A donor with three different masses

The masses along x, y and z are 1, 1.25 and 5/3. In effective atomic units H = ½p_x² + 0.4p_y² + 0.3p_z² − 1/r. Enclose E, the second level with odd parity under x → −x, even parity under y → −y and odd parity under z → −z, in the 3D continuum.

Bounds are rounded outwards (lower ones down, upper ones up). Gaps and percentages come from the printed numbers.

Lowering every inverse mass to 0.6 leaves a Coulomb level with n = 4, so E ≥ −1/(2·0.6·4²) ≥ −0.05209.

To prove E ≥ ε, show that H − ε has at most one negative eigenvalue. For a share t of the kinetic energy, write H − ε = [t(p² + λ²)/2 − 1/r] + W. The bracket is diagonal in the Sturmians, which are Coulomb functions with the common exponent λ and ⟨1/r⟩ = 1. Its entries are tλn − 1, with n = radial nodes + ℓ + 1, so only the first few are negative. W is a sum of squares ‖Xψ‖². Projecting each Xψ on a few Sturmians can only lower it, and leaves a finite matrix (Bazley–Fox).

Take t = 0.6, λ = 0.37 and ε = −0.04108, so that W = 0.2p_x² + 0.1p_y² + 0.00001. Drop the last term, which is positive. Let c₁ to c₈ be ψ's coefficients on (nℓ, abs(m)) = (3d, 1), (4d, 1), (5d, 1), (5g, 3), (5g, 1), (6d, 1), (6g, 3), (6g, 1). The bracket is nonnegative on all others, and on these it gives
  −0.334c₁² − 0.112c₂² + 0.11c₃² + 0.11c₄² + 0.11c₅² + 0.332c₆² + 0.332c₇² + 0.332c₈².
Projected on n ≤ 5, the term in p_x² adds
  0.093733(c₁ + (17√6/114)c₂ − 0.11485c₃ − (25√2/76)c₄ + 0.52749c₅ − (2√14/133)c₆ − (5√5/76)c₇ + 0.16681c₈)²
  + 0.099316(c₂ + (9√14/119)c₃ + (√3/102)c₄ − (√21/238)c₅ − (4√21/119)c₆ − (5√30/68)c₇ + 0.45666c₈)²
  + 0.067160(c₃ + (√42/108)c₄ − (√6/36)c₅ + (√6/4)c₆ + (√105/54)c₇ − (√15/18)c₈)²
  + 0.041111(c₄ + (√10/10)c₇)²
  + 0.041111(c₅ + (√10/10)c₈)²
  + 0.037000(c₆)²
  + 0.037000(c₇)²
  + 0.037000(c₈)².
The term in p_y² adds
  0.015417(c₁ + (2√6/15)c₂ − (√21/21)c₃ + √2 c₄ + (√14/7)c₅ − (√14/35)c₆ + (√5/5)c₇ + (√35/35)c₈)²
  + 0.014800(c₂ − (√21/14)c₆ + (√30/4)c₇ + (√210/28)c₈)².
The sum has the diagonal −0.225, 0.0163, 0.187, 0.203, 0.182, 0.399, 0.425, 0.404. Eliminating c₈ down to c₁ gives the pivots 0.404, 0.424, 0.398, 0.181, 0.200, 0.183, 2.8e-4, −3.90. With only one negative pivot, E ≥ −0.04108.

Now every square is projected on n ≤ N + 1 and ℓ ≤ max ℓ + 1. The upper bound is Rayleigh–Ritz's on n ≤ N, with its own λ, and both are checked in interval arithmetic.
N | max ℓ | functions | λ | t | lower | upper | gap/binding | seconds, given λ
4 | 3 | 2 | 0.4 | 0.51 | −0.0411 | −0.0389 | 0.055 | 0.02
5 | 4 | 5 | 0.35 | 0.59 | −0.04057 | −0.03927 | 0.033 | 0.02
7 | 6 | 14 | 0.4 | 0.5 | −0.040049 | −0.039954 | 0.0024 | 0.02
9 | 8 | 30 | 0.5 | 0.31 | −0.0399967 | −0.0399864 | 2.6e-4 | 0.02
12 | 11 | 70 | 0.6 | 0.22 | −0.03998948 | −0.039988983 | 1.2e-5 | 0.03
16 | 12 | 154 | 0.6 | 0.22 | −0.039989065 | −0.0399890243 | 1.0e-6 | 0.05
22 | 14 | 336 | 0.8 | 0.12 | −0.0399890302 | −0.0399890285 | 4.3e-8 | 0.2
The binding energy obeys 0.0399890285 ≤ −E ≤ 0.0399890302, and relative gaps use its lower end. The earlier lower bounds fall short of the best upper one by 30% (heaviest mass) and 2.7% (the worked projection).

At N = 12 and ε = −0.03998948, W = 0.39p_x² + 0.29p_y² + 0.19p_z² + 0.00038948. Without the term in p_x², the bound is −0.076; without p_y², the bound is −0.0482; without p_z², the bound is −0.060.

Keeping only the lowest angular momenta, at N = 12 and the same λ, with t searched afresh:
max ℓ | its weight in ψ at N = 22 (uncertified) | lower | upper
2 | 0.9794 | −0.0443 | −0.03906
4 | 0.0200 | −0.040045 | −0.039950
6 | 5.0e-4 | −0.0399904 | −0.0399879
8 | 9.8e-6 | −0.03998949 | −0.039988965

The best Ritz function's moments (uncertified) are ⟨1/r⟩ ≈ 0.0800, ⟨x²⟩ ≈ 139, ⟨y²⟩ ≈ 43.2, ⟨z²⟩ ≈ 124, ⟨p_x²⟩ ≈ 0.0357, ⟨p_y²⟩ ≈ 0.0142 and ⟨p_z²⟩ ≈ 0.0550.

Other levels, bounded the same way:
sector | level | lower | upper | level − E ≥ | ≤
even in x, even in y, even in z | 1 | −0.634746 | −0.634688 | −0.594757 | −0.594698
even in x, even in y, odd in z | 1 | −0.176213 | −0.176195 | −0.136224 | −0.136205
even in x, odd in y, even in z | 1 | −0.157549 | −0.157539 | −0.117560 | −0.117549
odd in x, even in y, odd in z | 1 | −0.070611 | −0.070609 | −0.030622 | −0.030619

Varying the mass along z:
mass along z | binding at least | at most
0.5 | 0.023691 | 0.023692
7/6 | 0.034445 | 0.034446
5/3 | 0.039989 | 0.039990
7/3 | 0.045855 | 0.045856